Bounds on the magnetization curve of the spin-1 Heisenberg antiferromagnet on the stacked martini lattice, J = (1/2, 1, 1/3, 1/4)

Spins 1 sit on the infinite stacked martini lattice (identical layers directly above each other). Its 3D cell has four sites (A1 to A3, B), and B(0,−1,0) is B shifted by (0,−1,0) cells. Each cell's ten bonds form four symmetry classes:
class 1, J₁ = 1/2: A1–A2, A1–A3, A2–A3 (in a layer, making triangles)
class 2, J₂ = 1: A1–B(0,−1,0), A2–B(−1,0,0), A3–B (in a layer, making three-arm stars)
class 3, J₃ = 1/3: A1–A1(0,0,1), A2–A2(0,0,1), A3–A3(0,0,1) (between layers, making chains)
class 4, J₄ = 1/4: B–B(0,0,1) (between layers, making chains)
H = Σ J Sᵢ·Sⱼ − h Σ Sᶻᵢ counts each bond once, with ħ = 1. Bound the ground-state energy per site e at every h ≥ 0, and the field h* at which all spins become polarized.

Decimal bounds and ranges are rounded outwards (lower ends down, upper ends up). Gaps come from the rounded bounds.

Let c₁, c₂, c₃, c₄ be the mean of ⟨S·S⟩ over each class, and m that of ⟨Sᶻ⟩, which by site letter is m = (3/4)m(A) + (1/4)m(B). Then e = (3/8)c₁ + (3/4)c₂ + (1/4)c₃ + (1/16)c₄ − hm. A piece with total spin T has Tᶻ ≤ T, so any rising line under its levels, plotted against T, is an operator inequality in Tᶻ. Averaged over the piece's symmetry copies, it holds for these means in any state. S₁, S₂, … are a piece's spins as listed, and a sum of spins shares its letter with its quantum number.

The bond A1–A2 has levels −2, −1, 1 at T = 0, 1, 2, so c₁ ≥ max[−2, 2m(A) − 2, 4m(A) − 3].
The bond A1–B(0,−1,0) likewise gives c₂ ≥ max[−2, m(A) + m(B) − 2, 2m(A) + 2m(B) − 3].
The bond A1–A1(0,0,1) likewise gives c₃ ≥ max[−2, 2m(A) − 2, 4m(A) − 3].
The bond B–B(0,0,1) likewise gives c₄ ≥ max[−2, 2m(B) − 2, 4m(B) − 3].
(a) On the three-arm star {B, A3, A1(0,1,0), A2(1,0,0)}, K = S₂+S₃+S₄ and T = S₁+K give S₁·K = (1/2)T(T+1) − (1/2)K(K+1) − 1. Its lowest level for each T is −2, −3, −4, −1, 3 at T = 0, 1, 2, 3, 4, and Tᶻ averages to 3m(A) + m(B). So
  3c₂ ≥ max[−4, 9m(A) + 3m(B) − 10, 12m(A) + 4m(B) − 13].
(b) On the triangle {A1, A2, A3}, T = S₁+S₂+S₃ gives S₁·S₂ + S₁·S₃ + S₂·S₃ = (1/2)T(T+1) − 3. Its lowest level for each T is −3, −2, 0, 3 at T = 0, 1, 2, 3, and Tᶻ averages to 3m(A). So
  3c₁ ≥ max[−3, 3m(A) − 3, 6m(A) − 4, 9m(A) − 6].
(c) On the square {A1, B(0,−1,1), A1(0,0,1), B(0,−1,0)} (opposite corners first), K = S₁+S₂, L = S₃+S₄ and T = K+L give K·L = (1/2)T(T+1) − (1/2)L(L+1) − (1/2)K(K+1). Its lowest level for each T is −6, −5, −3, 0, 4 at T = 0, 1, 2, 3, 4, and Tᶻ averages to 2m(A) + 2m(B). So
  2c₂ + c₃ + c₄ ≥ max[−6, 2m(A) + 2m(B) − 6, 4m(A) + 4m(B) − 7, 6m(A) + 6m(B) − 9, 8m(A) + 8m(B) − 12].
(d) The three-arm star {A1, A1(0,0,1), A1(0,0,−1), B(0,−1,0)} has the levels of (a), and Tᶻ averages to 3m(A) + m(B). So
  c₂ + 2c₃ ≥ max[−4, 9m(A) + 3m(B) − 10, 12m(A) + 4m(B) − 13].

Minimizing e under these, with c₁ ≤ 1, c₂ ≤ 1, c₃ ≤ 1, c₄ ≤ 1, |m(A)| ≤ 1 and |m(B)| ≤ 1, gives a broken line:
h | optimal c₁, c₂, c₃, c₄ | optimal m(A), m(B) | e ≥
0 to 1/2 | −1, −4/3, −4/3, −2 | 0, 0 | −11/6
1/2 to 3/4 | −1, −4/3, −4/3, −1 | 0, 1/2 | −85/48 − (1/8)h
3/4 to 1 | −2/3, −4/3, −4/3, −1 | 1/3, 1/6 | −79/48 − (7/24)h
1 to 9/4 | −2/3, −4/3, −4/3, −1/3 | 1/3, 1/3 | −77/48 − (1/3)h
9/4 to 3 | −1/3, −4/3, −1, −2/3 | 1/2, 1/6 | −17/12 − (5/12)h
3 to 7/2 | 0, −4/3, −1/3, −4/3 | 2/3, 0 | −7/6 − (1/2)h
7/2 to 41/8 | 0, −1, −1/3, −2/3 | 2/3, 1/3 | −7/8 − (7/12)h
41/8 to 67/12 | 1/2, −1/3, 1/3, −2/3 | 5/6, 1/2 | −1/48 − (3/4)h
67/12 to 71/12 | 5/8, 0, 1/2, −1/2 | 7/8, 5/8 | 21/64 − (13/16)h
above 71/12 | 1, 1, 1, 1 | 1, 1 | 23/16 − h
As e is concave in h, and its slope is at least −1, only the corners need proof, each by a positive combination of the inequalities. For example:
  h = 0: e = (17/32)c₂ + (3/8)c₁ + (1/16)(2c₂ + c₃ + c₄) + (3/32)(c₂ + 2c₃) ≥ −17/24 − 3/8 − 3/8 − 3/8 = −11/6
  h = 3: e = (1/2)(c₂ − m(A) − m(B)) + (3/16)(c₃ − 4m(A)) + (1/8)c₂ + (3/8)(c₁ − 2m(A)) + (1/16)(2c₂ + c₃ + c₄ − 4m(A) − 4m(B)) ≥ −1 − 9/16 − 1/6 − 1/2 − 7/16 = −8/3
  h = 71/12: e = (11/32)(c₂ − 2m(A) − 2m(B)) + (1/4)(c₃ − 4m(A)) + (1/16)(c₄ − 4m(B)) + (13/96)(3c₂ − 12m(A) − 4m(B)) + (3/8)(c₁ − 3m(A)) ≥ −33/32 − 3/4 − 3/16 − 169/96 − 3/4 = −215/48

Trial states give upper bounds. In the cone state the spins have azimuth 0° at A1, 120° at A2, 240° at A3, 60° at B, advancing by 120°, 240° and 180° per cell along the axes, and one polar angle θ. So e ≤ −(5/4) sin²θ + (23/16) cos²θ − h cos θ, which is least at cos θ = (8/43)h, up to 1.
State 1 has all spins up: c₁ = 1, c₂ = 1, c₃ = 1, c₄ = 1 and m = 1, so e ≤ 23/16 − h.

The pieces are added one at a time below. Gaps are relative to 1.250, the size of the trial energy at h = 0. The last column is what the inequalities allow once e is at most the trial energy, before that is rounded.
h | e ≥ from bonds | with (a) | with (b) | with (c) | with (d) | e ≤ | gap | m over its saturated value
0 | −2.875 | −2.375 | −2.000 | −1.959 | −1.834 | −1.250 (cone) | 47% | ≤ 0.48
1 | −2.875 | −2.438 | −2.063 | −2.021 | −1.938 | −1.343 (cone) | 48% | ≤ 0.62
2 | −2.875 | −2.605 | −2.334 | −2.271 | −2.271 | −1.622 (cone) | 52% | ≤ 0.72
3 | −3.000 | −2.980 | −2.730 | −2.667 | −2.667 | −2.087 (cone) | 46% | 0.10 to 0.83
4 | −3.438 | −3.438 | −3.250 | −3.209 | −3.209 | −2.738 (cone) | 38% | 0.26 to 0.91
5 | −4.000 | −3.959 | −3.834 | −3.792 | −3.792 | −3.575 (cone) | 17% | 0.45 to 0.99

Above h = 71/12 the lower bound equals the polarized state's energy, so h* ≤ 71/12. The cone is lower than that state up to h = 43/8. Small tilts εu, with u = −3, 4, −3, 6 on A1, A2, A3, B and reversed with each step along the first or third axis, do better. As Σ(uᵢ − uⱼ)² is 98, 262, 136 and 144 by class, they change a cell's energy by ε²/2 times hΣSᵢuᵢ² − ΣJSᵢSⱼ(uᵢ − uⱼ)² = 70h − 1177/3, which is negative for h < 1177/210. So 5.604 ≤ h* ≤ 5.917.